The one-dimensional exponential model of C³⁺

Three electrons on a continuous line repel by w(r) = exp(−r/3), in atomic units. A nucleus of charge 6 attracts each with v(x) = −6 exp(−|x|/3). E is the lowest doublet, and E′ the lowest quartet.

Bounds, including those on v, orbital energies and Onsager's cost, are rounded outwards (lower ones down, upper ones up). Gaps and the percentage recovered come from the printed numbers.

Cutting the line at ±8 with Neumann conditions can only lower E, and v ≥ −0.417 outside. With one, two or three electrons out there, their repulsion dropped and the rest bounded as below, the energy is at least −8.821 − 0.417 = −9.238, −4.814 − 2 × 0.417 = −5.648 or −3 × 0.417 = −1.251. So a lower bound for |x| < 8 holds on the whole line, up to −9.238.

At the nucleus, v(0) = −6. Inside the cuts, orbitals 1 to 6 have energies of at least −4.814, −3.435, −2.644, −1.999, −1.521, −1.122. Dropping w gives E ≥ −2 × 4.814 − 3.435 = −13.063.

Onsager: w is positive definite, so the three electrons with countercharge 2.3 at 0 have energy ≥ 0, self-terms included. In place of their repulsion, v becomes −3.7 exp(−|x|/3), at a cost of ½(3 + 2.3²)w(0) ≤ 4.145. The new levels inside the cuts give E ≥ −2 × 2.853 − 1.889 − 4.145 = −11.740, recovering 63% of w's effect (about 2.09).

A preliminary trial state gives E ≤ −10.97. Bazley's inequality w ≥ P[P(w + c)⁻¹P]⁻¹P − c holds for any projection P and shift c > 0. If P keeps the orbital products with energy under the cutoff −10.97 + 3c, all others stay at or above −10.97, and a finite matrix gives the bound. Projected singly, the pairs in the orbitals (1,1,2), even or odd under exchange, would trade means for harmonic means:
pair | number | ⟨w⟩ | 1/⟨1/(w + 0.05)⟩ − 0.05
(1,1) even | 1 | 0.812 | 0.790
(1,2) odd | 1.5 | 0.693 − 0.068 ≈ 0.625 | 0.598
(1,2) even | 0.5 | 0.693 + 0.068 ≈ 0.761 | 0.727
First order is about −13.063 + 0.812 + 1.5 × 0.625 + 0.5 × 0.761 ≈ −10.933. The cutoff −10.82 keeps seven doublets and gives −10.993. The best trial state's main configurations in the first eight orbitals have these uncertified weights.
orbitals | energy | in that matrix's lowest state | in the best trial state
(1,1,2) | −2 × 4.814 − 3.435 = −13.063 | 0.9767 | 0.9727
(1,1,4) | −2 × 4.814 − 1.999 = −11.627 | 0.0152 | 0.0178
(1,2,3) | −4.814 − 3.435 − 2.644 = −10.893 | 0.0081 | 0.0088
(1,1,6) | −2 × 4.814 − 1.122 = −10.750 | left out | 0.0003
all others | – | under 0.0005 | 0.0004

Rayleigh–Ritz with walls at ±8 gives upper bounds, and gaps are relative to w's effect, 2.09.
c | cutoff | Neumann states | lower | upper | gap | time
0.05 | −10.82 | 7 | −10.993 | −10.970 | 1.1% | 40 ms
0.5 | −9.47 | 19 | −10.9784 | −10.9718 | 0.32% | 60 ms
1 | −7.97 | 53 | −10.9746 | −10.9723 | 0.11% | 70 ms
2 | −4.97 | 254 | −10.97327 | −10.97268 | 0.028% | 0.13 s
3 | −1.97 | 719 | −10.97301 | −10.97275 | 0.012% | 0.53 s
At the fixed cutoff −4.97, c = 0.1 gives −10.97467, c = 1 gives −10.97360, c = 2 gives −10.97327 and c = 2.2 gives only the omitted states' −4.97 − 3 × 2.2 = −11.57. Altogether −10.97301 ≤ E ≤ −10.97275.

The same method encloses the other state.
state | bound without w (inside the cuts) | main orbitals and weight | lower | upper | minus E
lowest quartet | −10.893 | (1,2,3), 96% | −9.280644 | −9.280626 | [1.692106, 1.692384]

Heavier nuclei give:
nuclear charge | E | E′ − E
7 | [−13.36088, −13.36059] | [1.97940, 1.97979]
8 | [−15.78240, −15.78208] | [2.25309, 2.25352]
10 | [−20.70229, −20.70191] | [2.76816, 2.76859]